Conditions for an energy difference from 2-RDM bounds: 6 electrons in 7 orbitals of the molecule C=C1O[Si]1=C

The molecule C₃H₄OSi (SMILES C=C1O[Si]1=C, with its heavy atoms numbered from the left). Bond lengths in Å: O–Si 1.68; Si–C5 1.76; C5–H9 1.08. We keep 6 electrons in 7 localized RHF/6-31G* orbitals, and freeze the other 38. Filled in the mean field: 1 = σ(O–Si), 2 = σ(C5–H9), 3 = π(Si–C5). Empty: 4 = π*(Si–C5), 5 = σ*(O–Si), 6 = σ*(C5–H9), 7 = outer sp(C5). Outer orbitals lie beyond the valence shells.

H = Σ h_pq E_pq + ½ Σ (pq|rs)(E_pq E_rs − δ_qr E_ps), where E_pq = a_p†a_q + b_p†b_q, and a and b annihilate up and down electrons. Our bounds are for this finite model, defined by these rounded integrals, with h_pq = h_qp, (pq|rs) = (qp|rs) = (rs|pq) and all others zero. Repulsion integrals under 12 were replaced by their mean field. All energies are in millihartree.
h11 = −2426, h22 = −2463, h33 = −1922, h44 = −1649, h55 = −1515, h66 = −1560, h77 = −1108, h12 = −4, h13 = 10, h15 = −45, h17 = −12, h23 = −14, h24 = −17, h25 = −41, h26 = −130, h34 = 187, h35 = −31, h36 = −25, h37 = 230, h45 = −30, h46 = 21, h47 = −131, h56 = 65, h57 = −12, h67 = −6
(11|11) = 800, (11|22) = 181, (11|33) = 219, (11|44) = 287, (11|55) = 475, (11|66) = 177, (11|77) = 208, (22|22) = 682, (22|33) = 380, (22|44) = 319, (22|55) = 221, (22|66) = 636, (22|77) = 410, (33|33) = 410, (33|44) = 355, (33|55) = 268, (33|66) = 375, (33|77) = 397, (44|44) = 358, (44|55) = 307, (44|66) = 315, (44|77) = 338, (55|55) = 397, (55|66) = 217, (55|77) = 239, (66|66) = 645, (66|77) = 410, (77|77) = 440
(15|15) = 98, (23|23) = 23, (24|24) = 17, (26|26) = 154, (27|27) = 15, (34|34) = 100, (36|36) = 16, (37|37) = 61, (45|45) = 17, (46|46) = 12, (47|47) = 66, (67|67) = 20
(11|15) = 140, (11|17) = 12, (11|34) = 47, (11|35) = 15, (11|37) = −20, (11|47) = −37, (11|57) = 25, (22|15) = −21, (22|24) = 17, (22|25) = 41, (22|34) = −114, (22|36) = 13, (22|37) = −66, (22|47) = 96, (33|15) = −27, (33|26) = 72, (33|34) = −70, (33|37) = −57, (33|47) = 74, (44|15) = −19, (44|26) = 60, (44|34) = −17, (44|37) = −56, (44|47) = 39, (55|15) = 25, (55|26) = 23, (55|34) = 41, (55|37) = −22, (55|47) = −14, (66|15) = −20, (66|24) = 15, (66|25) = 37, (66|26) = −19, (66|27) = −12, (66|34) = −115, (66|37) = −72, (66|47) = 100, (77|15) = −17, (77|23) = 19, (77|25) = 16, (77|26) = 86, (77|27) = −14, (77|34) = −110, (77|37) = −78, (77|47) = 97, (77|56) = 12, (77|67) = −18
(23|24) = −17, (23|36) = 15, (23|46) = −13, (23|67) = −17, (24|36) = −12, (24|46) = 12, (24|67) = 15, (25|34) = −14, (26|34) = −39, (26|37) = −44, (26|47) = 45, (26|56) = 14, (27|67) = 13, (34|37) = 38, (34|47) = −63, (36|46) = −13, (36|67) = −14, (37|47) = −49, (46|67) = 13

Let Δ be the energy of the lowest triplet with 6 electrons less that of the lowest singlet with 6, which is a spin gap within these orbitals. The difference of two lower bounds only estimates Δ. A rigorous window takes each lower bound against the other state's upper bound, so its width is the sum of the two gaps. Which conditions narrow it? The variational 2-RDM (two-electron reduced density matrix) lower bound, or bootstrap, is a semidefinite program. Its unknowns are the one- and two-body moments (expectation values), and it minimizes ⟨H⟩ under conditions that the true state meets. The moments that it finds, the minimizer, need not be those of any state. They can be taken real, and averaged over spin rotations. For an open shell, averaging over rotations makes the program smaller but the bound weaker. We start with the sum rules ⟨N⟩ = 6, ⟨E_pq N⟩ = 6⟨E_pq⟩ and ⟨S²⟩ = 0 for the singlet, or ⟨N⟩ = 6, ⟨E_pq N⟩ = 6⟨E_pq⟩ and ⟨S²⟩ = 2 for the triplet, and with ⟨O†O⟩ ≥ 0 for every O that removes two electrons (the P condition), adds two (Q) or moves one (G). At each step we try further conditions, going on to larger ones, up to a limit, if none gains much. We shortlist them by their results, and from that list keep for both states the cheapest that narrows the window at least half as much as the best. Where a cost differs between the states we give the larger.

For orbital 1, say, α1 = a1†a1, β1 = b1†b1, α1′ = 1 − α1, n1 = E11, m1 = 2 − n1, q1 = n1 − 1, S1 is its spin, and z1 and s1 project on zero and single occupation. Numbers are computed in floating point unless they are called proved. Proved bounds are rounded outwards. Unproved energies and gains can be off by 1 in their last digit, as we round them so that they add up. Working uses the printed numbers, an expectation value given without working uses the unrounded moments, and a 0 may be a small number rounded.

The upper bounds come from trial states. Their main configurations are given as the number of electrons in each orbital, with their weights rounded down.
With 6 electrons, the lowest singlet eigenvector is at −8703.240, with 2220000 95.0%, 2202000 3.1%, 2020020 0.68%, 0220200 0.29%, 2111010 0.19%, 2110011 0.14%.
With 6 electrons, the lowest triplet eigenvector is at −8555.490, with 2211000 94.8%, 2210100 2.2%, 2011020 0.70%, 2201001 0.52%, 2210010 0.34%, 0211200 0.33%.
They put Δ at 147.750.

Step 1. P, Q and G leave gaps of 3.491 and 6.019. So the difference of the two lower bounds has an error of −2.528, and the window on Δ has width 9.510.

We look at the singlet. We show a few of the moments, rounded, in units of 10⁻⁴. We mostly pick ones that differ a lot from the trial state's, or that a test below depends on.
moment | meaning | trial state | minimizer
m1m2 | holes in σ(O–Si) times holes in σ(C5–H9) | 1 | 130
m1m3 | holes in σ(O–Si) times holes in π(Si–C5) | 6 | 163
m1n4 | holes in σ(O–Si) times electrons in π*(Si–C5) | 6 | 150
m1n5 | holes in σ(O–Si) times electrons in σ*(O–Si) | 128 | 164
m1n6 | holes in σ(O–Si) times electrons in σ*(C5–H9) | 1 | 132
E62² | a pair from σ(C5–H9) to σ*(C5–H9) | −1688 | −1821
E52E43 | electrons from σ(C5–H9) to σ*(O–Si) and from π(Si–C5) to π*(Si–C5) | 342 | 1075
Against the trial state, the minimizer changes the terms of H that move no electrons by +3.80. Among the others, it saves most on moving two electrons from σ(C5–H9) and π(Si–C5) to π*(Si–C5) and σ*(O–Si) (−2.05), then a pair from σ(C5–H9) to σ*(C5–H9) (−2.04), then a pair from σ(O–Si) to σ*(O–Si) (−1.46).
With K = n4 + n5 + n6 + n7 electrons excited, ⟨K(K − 1)⟩/⟨K⟩ would be 1 for double excitations alone. It is 1.02 in the trial state and 1.66 in the minimizer, whose excitations come in larger bunches.

To find the numbered tests, we scan thousands of simple inequalities at the minimizer, and pick a few that it breaks, favouring short ones with a large estimated gain.

(1) X = β3′ + α5 − α1′ takes integer values, so X(X − 1) ≥ 0.
⟨½X(X − 1)⟩ = ⟨α1′ − α1′β3′ − α1′α5 + β3′α5⟩ = 42 − 41 − 42 + 28 = −13, which is impossible. The trial state gives 1.4.

We look at the triplet.
moment | meaning | trial state | minimizer
q3 | excess electrons in π(Si–C5) | −61 | 240
s3 | π(Si–C5) singly occupied | 9903 | 9608
m1n5 | holes in σ(O–Si) times electrons in σ*(O–Si) | 147 | 244
S2·S4 | spin correlation of σ(C5–H9) and π*(Si–C5) | 0 | 50
E62² | a pair from σ(C5–H9) to σ*(C5–H9) | −1696 | −2063
Against the trial state, the minimizer changes the terms of H that move no electrons by +7.67. Among the others, it saves most on moving a pair from σ(C5–H9) to σ*(C5–H9) (−5.65), then a pair from σ(O–Si) to σ*(O–Si) (−3.29).

(2) X = β4 + α5 − α1′ takes integer values, so X(X − 1) ≥ 0.
⟨½X(X − 1)⟩ = ⟨α1′ − α1′β4 − α1′α5 + β4α5⟩ = 66 − 47 − 62 + 25 = −18, which is impossible. The trial state gives 3.1. Mixing in 18/21.1 ≈ 85% of the trial state would repair it, so alone it can close at most that much of the gap.

(3) The spin of π*(Si–C5) can couple to σ(C5–H9) only while that holds one electron, and S2·S4 is −¾ in a singlet and ¼ in a triplet. So S2·S4 ≤ ¼ s2.
⟨¼ s2 − S2·S4⟩ = ¼(36) − 50 = −41, which is impossible. The trial state gives 13.

Erdahl's T1 condition is ⟨O†O + OO†⟩ ≥ 0 for any sum O of products of three annihilators. The three-body terms cancel. T2 is like T1, but for products of a creator followed by two annihilators. Braces limit O to some orbitals. Three sets in braces give the orbitals for each of O's three factors. Doublet or quartet limits O to that spin. We can ask that a few orbitals have a positive reduced density matrix, with only the electron numbers and spins that the other orbitals can complete. Its higher moments are new unknowns, shared with any other condition on those orbitals.
A condition's cost is its number of Lagrange multipliers: one for an equation or inequality, and r(r + 1)/2 for each spin block with r rows, which makes 3724 for P, Q and G. Its gain is the rise in the bound when we add it and solve again.
To search for good orbitals for a type of condition, we estimate the gains of many choices for one state, solve with up to three of the most promising, and list the best for that state. Other candidates may just take the orbitals of a numbered test. In all we solve with 14 conditions, and list 10.
condition | cost | singlet's gain | triplet's gain | error | width
(1) alone | 1 | 0.164 | 0.000 | −2.692 | 9.346
(2) alone | 1 | 0.147 | 0.574 | −2.101 | 8.789
density matrix of {2,4} | 15 | 0.000 | 0.385 | −2.143 | 9.125
T2 on {3,4}†{2}{2,4,6} | 65 | 0.412 | 1.807 | −1.133 | 7.291
(1) for every choice of orbitals | 105 | 0.168 | 0.015 | −2.681 | 9.327
density matrix of {1,4,5} | 105 | 0.621 | 0.884 | −2.265 | 8.005
quartet T1 on {1,2,3,4,5,6} | 210 | 0.826 | 0.036 | −3.318 | 8.648
T1 on {2,3,4,6} | 220 | 0.704 | 2.705 | −0.527 | 6.101
density matrices of {1,3,4}, {1,3,5} and {2,4,6} | 315 | 0.879 | 2.599 | −0.808 | 6.032
density matrices of {2,3,6}, {2,4,6} and {3,4,6} | 315 | 0.399 | 2.442 | −0.485 | 6.669
We keep T2 on {3,4}†{2}{2,4,6}, and the gaps become 3.079 and 4.212.

Step 2. The triplet has the larger gap.
moment | meaning | trial state | minimizer
q3 | excess electrons in π(Si–C5) | −61 | 189
s3 | π(Si–C5) singly occupied | 9903 | 9663
m1n5 | holes in σ(O–Si) times electrons in σ*(O–Si) | 147 | 255
S1·S4 | spin correlation of σ(O–Si) and π*(Si–C5) | 1 | 29
E51² | a pair from σ(O–Si) to σ*(O–Si) | −1160 | −1499

The negative eigenvalues of the whole T1 matrix, over spin orbitals, add up to −711 in those units, with most weight on products of the orbitals 145 (12%), 236 (10%), 135 (9%) and 225 (5%). Those of T2 add up to −2720, led by 2†16 (5%), 6†25 (4%), 6†26 (4%) and 3†15 (3%).

(4) This tests the spins and occupations of σ(O–Si), π*(Si–C5) and σ*(O–Si) with the T1 operators u = a1b4a5, v = a1a4b5 and w = b1a4a5, writing (u,v) for ⟨u†v + vu†⟩.
(u,u) = ⟨α1β4α5 + α1′β4′α5′⟩ = ⟨α1′ − α1′β4 − α1′α5 + β4α5⟩ = 71 − 48 − 64 + 27 = −14, which is already impossible
(v,v) = ⟨α1α4β5 + α1′α4′β5′⟩ = ⟨α1′ − α1′α4 − α1′β5 + α4β5⟩ = 71 − 29 − 63 + 27 = 6
(w,w) = ⟨β1α4α5 + β1′α4′α5′⟩ = ⟨β1′ − β1′α4 − β1′α5 + α4α5⟩ = 71 − 48 − 63 + 50 = 10
(u,v) = ⟨−a4†b5†b4a5⟩ = 23
(u,w) = ⟨−a1†b4†b1a4⟩ = 19
(v,w) = ⟨−a1†b5†b1a5⟩ = −1
For O = 2u − v − w, (O,O) = 4(−14) + 6 + 10 − 4(23) − 4(19) + 2(−1) = −210, which is impossible. The trial state gives 10.4.

(5) The spin of π*(Si–C5) can couple to σ(O–Si) only while that holds one electron. So S1·S4 ≤ ¼ s1.
⟨¼ s1 − S1·S4⟩ = ¼(25) − 29 = −22.75, which is impossible. The trial state gives 1.5.

We solve with 11 conditions, and list 8.
condition | cost | singlet's gain | triplet's gain | error | width
(5) alone | 1 | 0.000 | 0.275 | −0.858 | 7.016
(4) alone | 1 | 0.006 | 0.749 | −0.390 | 6.536
density matrix of {1,4} | 15 | 0.000 | 0.324 | −0.809 | 6.967
(4) for every choice of orbitals | 105 | 0.035 | 0.774 | −0.394 | 6.482
T1 on {1,3,4,5} | 220 | 0.101 | 1.396 | +0.162 | 5.794
quartet T1 | 630 | 0.734 | 0.000 | −1.867 | 6.557
T2 on {2,3,4,6}†{1}{3,4,5,6} | 664 | 0.600 | 1.094 | −0.639 | 5.597
doublet T2 on {1,2,3,4,7}†{1}{2,3,4,5} | 820 | 0.430 | 1.269 | −0.294 | 5.592
We keep T1 on {1,3,4,5}, and the gaps become 2.978 and 2.816.

Step 3. The singlet has the larger gap.
moment | meaning | trial state | minimizer
m1m2 | holes in σ(O–Si) times holes in σ(C5–H9) | 1 | 130
m2n4 | holes in σ(C5–H9) times electrons in π*(Si–C5) | 39 | 102
m2n5 | holes in σ(C5–H9) times electrons in σ*(O–Si) | 5 | 129
E52E34 | electrons from σ(C5–H9) to σ*(O–Si) and from π*(Si–C5) to π(Si–C5) | −60 | −187
E52E43 | electrons from σ(C5–H9) to σ*(O–Si) and from π(Si–C5) to π*(Si–C5) | 342 | 1081
⟨K(K − 1)⟩/⟨K⟩ is 1.57, against 1.02 in the trial state.

(6) This tests the amplitude for moving two electrons from σ(C5–H9) and π*(Si–C5) to π(Si–C5) and σ*(O–Si) with the T2 operators u = a2†a1a5, v = a3†a1a4 and w = b3†a1b4.
(u,u) = ⟨α1α2′α5 + α1′α2α5′⟩ = ⟨α1′ − α1′α2′ − α1′α5 + α2′α5⟩ = 40 − 33 − 40 + 33 = 0
(v,v) = ⟨α1α3′α4 + α1′α3α4′⟩ = ⟨α1′ − α1′α3′ − α1′α4 + α3′α4⟩ = 40 − 25 − 22 + 351 = 344
(w,w) = ⟨α1β3′β4 + α1′β3β4′⟩ = ⟨α1′ − α1′β3′ − α1′β4 + β3′β4⟩ = 40 − 26 − 22 + 351 = 343
(u,v) = ⟨−a3†a5†a4a2⟩ = −44
(u,w) = ⟨a5†b3†b4a2⟩ = −50
(v,w) = ⟨a3†b4†b3a4⟩ = 19
For O = 8u + v + w, (O,O) = 64(0) + 344 + 343 + 16(−44) + 16(−50) + 2(19) = −779, which is impossible. The trial state gives 399. So alone it can close at most 779/1178 ≈ 66% of the gap.

(7) This tests the amplitude for moving two electrons from σ(C5–H9) and π*(Si–C5) to π(Si–C5) and σ*(O–Si) with the T1 operators u = a2a4a6 and v = a3a5a6.
(u,u) = ⟨α2α4α6 + α2′α4′α6′⟩ = ⟨α2′ − α2′α4 − α2′α6 + α4α6⟩ = 101 − 25 − 95 + 18 = −1, which is already impossible
(v,v) = ⟨α3α5α6 + α3′α5′α6′⟩ = ⟨α3′ − α3′α5 − α3′α6 + α5α6⟩ = 380 − 27 − 26 + 31 = 358
(u,v) = ⟨a3†a5†a4a2⟩ = 44
For O = 11u − v, (O,O) = 121(−1) + 358 − 22(44) = −731, which is impossible. The trial state gives 187.

We solve with 22 conditions, and list 11. From a long list like this one we also drop some at random, but never the best of all for that state.
condition | cost | singlet's gain | triplet's gain | error | width
(6) alone | 1 | 0.118 | 0.000 | +0.044 | 5.676
(7) with any coefficients | 3 | 0.237 | 0.000 | −0.075 | 5.557
(6) with any coefficients | 6 | 0.119 | 0.000 | +0.043 | 5.675
T1 on {6}{2,3}{4,5} | 46 | 0.269 | 0.000 | −0.107 | 5.525
T1 on {1}{2,5}{3,4,7} | 99 | 0.685 | 0.044 | −0.479 | 5.065
T1 on {2,3,4,6} | 220 | 0.392 | 0.945 | +0.715 | 4.457
T2 on {2,3,4,5}†{2,6}{3,6} | 484 | 0.436 | 0.111 | −0.163 | 5.247
quartet T1 | 630 | 0.749 | 0.000 | −0.587 | 5.045
T1 on {2,3,4,5,6} | 875 | 0.904 | 1.152 | +0.410 | 3.738
T1 on {1,3,6}{2,4,6}{1,2,3,4,5} | 1602 | 1.144 | 1.002 | +0.020 | 3.648
T2 on {2,5,6}†{2,5,6}{3,4,7} | 1863 | 0.937 | 0.564 | −0.211 | 4.293
We keep T1 on {2,3,4,6}, and the gaps become 2.586 and 1.871. The window is narrower, but the two errors cancel less well than before.

Step 4. The singlet has the larger gap.
moment | meaning | trial state | minimizer
m1m2 | holes in σ(O–Si) times holes in σ(C5–H9) | 1 | 122
m2m3 | holes in σ(C5–H9) times holes in π(Si–C5) | 52 | 114
m2n5 | holes in σ(C5–H9) times electrons in σ*(O–Si) | 5 | 131
m3n5 | holes in π(Si–C5) times electrons in σ*(O–Si) | 13 | 111
E52E43 | electrons from σ(C5–H9) to σ*(O–Si) and from π(Si–C5) to π*(Si–C5) | 342 | 1092
⟨K(K − 1)⟩/⟨K⟩ is 1.55, against 1.02 in the trial state.

(8) This tests the amplitude for moving two electrons from σ(C5–H9) and π*(Si–C5) to π(Si–C5) and σ*(O–Si) with the T1 operators u = a1a3a5 and v = a1a2a4.
(u,u) = ⟨α1α3α5 + α1′α3′α5′⟩ = ⟨α5 + α1′α3′ − α1′α5 − α3′α5⟩ = 42 + 26 − 40 − 28 = 0
(v,v) = ⟨α1α2α4 + α1′α2′α4′⟩ = ⟨α4 + α1′α2′ − α1′α4 − α2′α4⟩ = 352 + 31 − 22 − 19 = 342
(u,v) = ⟨a3†a5†a4a2⟩ = 45
For O = 10u − v, (O,O) = 100(0) + 342 − 20(45) = −558, which is impossible. The trial state gives 145. So alone it can close at most 558/703 ≈ 79% of the gap.

(9) This tests the amplitude for moving two electrons from σ(C5–H9) and π*(Si–C5) to π(Si–C5) and σ*(O–Si) with the T2 operators u = b3†a2a6, v = b4†a5a6 and w = b2†a3a6.
(u,u) = ⟨α2β3′α6 + α2′β3α6′⟩ = ⟨α2′ − α2′β3′ − α2′α6 + β3′α6⟩ = 99 − 33 − 92 + 26 = 0
(v,v) = ⟨β4′α5α6 + β4α5′α6′⟩ = ⟨β4 − β4α5 − β4α6 + α5α6⟩ = 352 − 23 − 23 + 30 = 336
(w,w) = ⟨β2′α3α6 + β2α3′α6′⟩ = ⟨α3′ − β2′α3′ + β2′α6 − α3′α6⟩ = 378 − 33 + 81 − 23 = 403
(u,v) = ⟨−a5†b3†b4a2⟩ = 49
(u,w) = ⟨−a3†b3†b2a2⟩ = −27
(v,w) = ⟨−a5†b2†b4a3⟩ = −3
For O = 17u − 2v + w, (O,O) = 289(0) + 4(336) + 403 − 68(49) + 34(−27) − 4(−3) = −2491, which is impossible. The trial state gives 652. So alone it can close at most 2491/3143 ≈ 79% of the gap.

We solve with 14 conditions, and list 9.
condition | cost | singlet's gain | triplet's gain | error | width
(8) alone | 1 | 0.134 | 0.000 | +0.581 | 4.323
(9) alone | 1 | 0.322 | 0.000 | +0.393 | 4.135
(8) with any coefficients | 3 | 0.134 | 0.000 | +0.581 | 4.323
(9) with any coefficients | 6 | 0.349 | 0.000 | +0.366 | 4.108
density matrices of {1,2,5}, {2,5,6} and {3,4,7} | 315 | 0.710 | 0.391 | +0.396 | 3.356
T2 on {2,5}†{3,4}{2,5,6} | 378 | 0.417 | 0.000 | +0.298 | 4.040
quartet T1 | 630 | 0.808 | 0.007 | −0.086 | 3.642
T2 on {3,4,5}†{2,6}{2,3,4,5} | 1266 | 0.437 | 0.182 | +0.460 | 3.838
T1 on {1,2,5}{1,4,7}{1,3,5,6} | 1816 | 0.976 | 0.360 | +0.099 | 3.121
We keep the density matrices of {1,2,5}, {2,5,6} and {3,4,7}, and the gaps become 1.876 and 1.480.

Step 5. The singlet has the larger gap. The unit is now 10⁻⁵.
moment | meaning | trial state | minimizer
z1 | σ(O–Si) empty | 317 | 358
m1m3 | holes in σ(O–Si) times holes in π(Si–C5) | 59 | 1092
m2m3 | holes in σ(C5–H9) times holes in π(Si–C5) | 516 | 1049
m3n5 | holes in π(Si–C5) times electrons in σ*(O–Si) | 131 | 1314
E52E43 | electrons from σ(C5–H9) to σ*(O–Si) and from π(Si–C5) to π*(Si–C5) | 3417 | 6812
⟨K(K − 1)⟩/⟨K⟩ is 1.32, against 1.02 in the trial state.

(10) This tests the amplitude for moving two electrons from σ(C5–H9) and π*(Si–C5) to π(Si–C5) and σ*(O–Si) with the T2 operators u = b3†a2a6, v = b2†a2a4 and w = b4†a5a6.
(u,u) = ⟨α2β3′α6 + α2′β3α6′⟩ = ⟨α2′ − α2′β3′ − α2′α6 + β3′α6⟩ = 991 − 305 − 919 + 235 = 2
(v,v) = ⟨α2β2′α4 + α2′β2α4′⟩ = ⟨α2′ − α2′β2′ − α2′α4 + β2′α4⟩ = 991 − 801 − 140 + 177 = 227
(w,w) = ⟨β4′α5α6 + β4α5′α6′⟩ = ⟨β4 − β4α5 − β4α6 + α5α6⟩ = 3511 − 216 − 193 + 53 = 3155
(u,v) = ⟨−a6†b2†b3a4⟩ = −62
(u,w) = ⟨−a5†b3†b4a2⟩ = 302
(v,w) = 0
For O = 14u + 3v − w, (O,O) = 196(2) + 9(227) + 3155 + 84(−62) − 28(302) − 6(0) = −8074, which is impossible. The trial state gives 2925.

(11) The spin of σ*(C5–H9) can couple to σ(O–Si) only while that holds one electron. So S1·S6 ≤ ¼ s1.
⟨¼ s1 − S1·S6⟩ = ¼(27) − 18 = −11.25, which is impossible. The trial state gives 3.2. So alone it can close at most 11.25/14.45 ≈ 78% of the gap.

We solve with 21 conditions, and list 11.
condition | cost | singlet's gain | triplet's gain | error | width
(11) alone | 1 | 0.006 | 0.000 | +0.390 | 3.350
quartet T1 on {1,2,3,4,5,7} | 210 | 0.394 | 0.000 | +0.002 | 2.962
T2 on {2,3,4}†{2,5}{4,6} | 378 | 0.130 | 0.004 | +0.270 | 3.222
doublet T2 on {3,4,5,7}†{2,6}{2,5,6} | 528 | 0.230 | 0.026 | +0.192 | 3.100
quartet T1 | 630 | 0.445 | 0.011 | −0.038 | 2.900
density matrix of {1,4,5,7} | 902 | 0.506 | 0.163 | +0.053 | 2.687
T2 on {2,3,4,6,7}†{6}{2,3,5,7} | 1030 | 0.353 | 0.000 | +0.043 | 3.003
density matrices of {1,3,5,7} and {1,4,5,7} | 1804 | 0.525 | 0.296 | +0.167 | 2.535
T1 on {3,4,7}{2,5,6,7}{2,3,4,6,7} | 1843 | 0.602 | 0.254 | +0.048 | 2.500
T1 on {2,3,4,5,6,7} | 2695 | 0.803 | 0.435 | +0.028 | 2.118
quartet T2 on {2,3,4,6,7}†{1,3,4,5,6}{2,3,4,5,6} | 2850 | 0.605 | 0.064 | −0.145 | 2.687
We keep the density matrix of {1,4,5,7}, and the gaps become 1.370 and 1.317.

Step 6. The singlet has the larger gap.
moment | meaning | trial state | minimizer
m1n5 | holes in σ(O–Si) times electrons in σ*(O–Si) | 1278 | 1373
m2m3 | holes in σ(C5–H9) times holes in π(Si–C5) | 516 | 965
m2n5 | holes in σ(C5–H9) times electrons in σ*(O–Si) | 52 | 265
m3n5 | holes in π(Si–C5) times electrons in σ*(O–Si) | 131 | 372
E52E43 | electrons from σ(C5–H9) to σ*(O–Si) and from π(Si–C5) to π*(Si–C5) | 3417 | 6734

(12) This tests the amplitude for moving two electrons from σ(C5–H9) and π*(Si–C5) to π(Si–C5) and σ*(O–Si) with the T1 operators u = a1a3a5, v = a1a2a4 and w = a1a3a6.
(u,u) = ⟨α1α3α5 + α1′α3′α5′⟩ = ⟨α5 + α1′α3′ − α1′α5 − α3′α5⟩ = 420 + 36 − 348 − 104 = 4
(v,v) = ⟨α1α2α4 + α1′α2′α4′⟩ = ⟨α4 + α1′α2′ − α1′α4 − α2′α4⟩ = 3526 + 23 − 40 − 127 = 3382
(w,w) = ⟨α1α3α6 + α1′α3′α6′⟩ = ⟨α6 + α1′α3′ − α1′α6 − α3′α6⟩ = 940 + 36 − 20 − 189 = 767
(u,v) = ⟨a3†a5†a4a2⟩ = 290
(u,w) = ⟨a6†a5 − a6†a5α1′ − a6†a5α3′⟩ = −63 − (−23) − (−24) = −16
(v,w) = ⟨a3†a6†a4a2⟩ = 731
For O = 12u − v + w, (O,O) = 144(4) + 3382 + 767 − 24(290) + 24(−16) − 2(731) = −4081, which is impossible. The trial state gives 389.

(13) This tests the amplitude for moving two electrons from σ(C5–H9) and π*(Si–C5) to π(Si–C5) and σ*(O–Si) with the T2 operators u = b3†a2a6, v = b2†a3a6 and w = b4†a5a6.
(u,u) = ⟨α2β3′α6 + α2′β3α6′⟩ = ⟨α2′ − α2′β3′ − α2′α6 + β3′α6⟩ = 981 − 284 − 913 + 222 = 6
(v,v) = ⟨β2′α3α6 + β2α3′α6′⟩ = ⟨α3′ − β2′α3′ + β2′α6 − α3′α6⟩ = 3817 − 284 + 795 − 189 = 4139
(w,w) = ⟨β4′α5α6 + β4α5′α6′⟩ = ⟨β4 − β4α5 − β4α6 + α5α6⟩ = 3526 − 54 − 180 + 56 = 3348
(u,v) = ⟨−a3†b3†b2a2⟩ = −252
(u,w) = ⟨−a5†b3†b4a2⟩ = 296
(v,w) = ⟨−a5†b2†b4a3⟩ = 11
For O = 17u + v − w, (O,O) = 289(6) + 4139 + 3348 + 34(−252) − 34(296) − 2(11) = −9433, which is impossible. The trial state gives 2229. So alone it can close at most 9433/11662 ≈ 81% of the gap.

We solve with 11 conditions, and list 9.
condition | cost | singlet's gain | triplet's gain | error | width
(13) alone | 1 | 0.097 | 0.000 | −0.044 | 2.590
(12) alone | 1 | 0.048 | 0.000 | +0.005 | 2.639
T1 on {1}{2,3}{4,5,6} | 99 | 0.070 | 0.013 | −0.004 | 2.604
T2 on {2,3,4}†{6}{2,3,5} | 216 | 0.125 | 0.000 | −0.072 | 2.562
quartet T1 | 630 | 0.327 | 0.008 | −0.266 | 2.352
T1 on {2,3,4,6,7} | 875 | 0.342 | 0.187 | −0.102 | 2.158
T1 on {2,6,7}{2,3,4,6}{4,5,6,7} | 1675 | 0.442 | 0.256 | −0.133 | 1.989
density matrices of {2,3,4,6} and {2,3,6,7} | 1804 | 0.649 | 0.586 | −0.010 | 1.452
T1 on {3,4,7}{2,3,4,5,6}{2,3,4,6,7} | 1960 | 0.527 | 0.236 | −0.238 | 1.924
We keep T1 on {2,6,7}{2,3,4,6}{4,5,6,7}, and the gaps become 0.928 and 1.061. The window is narrower, but the two errors cancel less well than before.

T2′ extends T2 by letting each of its two squares add its own single annihilators, on any of the same orbitals, to O.
For comparison, P, Q and G would leave 0.834 and 0.753 with all of T1 at a cost of 6958, or 0.039 and 0.149 with all of T2′ at a cost of 74781.

For the member of the multiplet with Sz = S, which S₊ annihilates, instead of the average over rotations, P, Q and G alone would cost 10675 and leave an energy gap of 0.237 for the triplet.

For the conditions that we kept, the Lagrange multipliers write H as a constant plus terms with nonnegative expectation values (a sum-of-squares certificate, too long to print). Rounding them and the trial states, checking in exact arithmetic and rounding the result outwards proves −8704.169 ≤ E(singlet) ≤ −8703.240 and −8556.552 ≤ E(triplet) ≤ −8555.490.
So 146.688 ≤ Δ ≤ 148.679.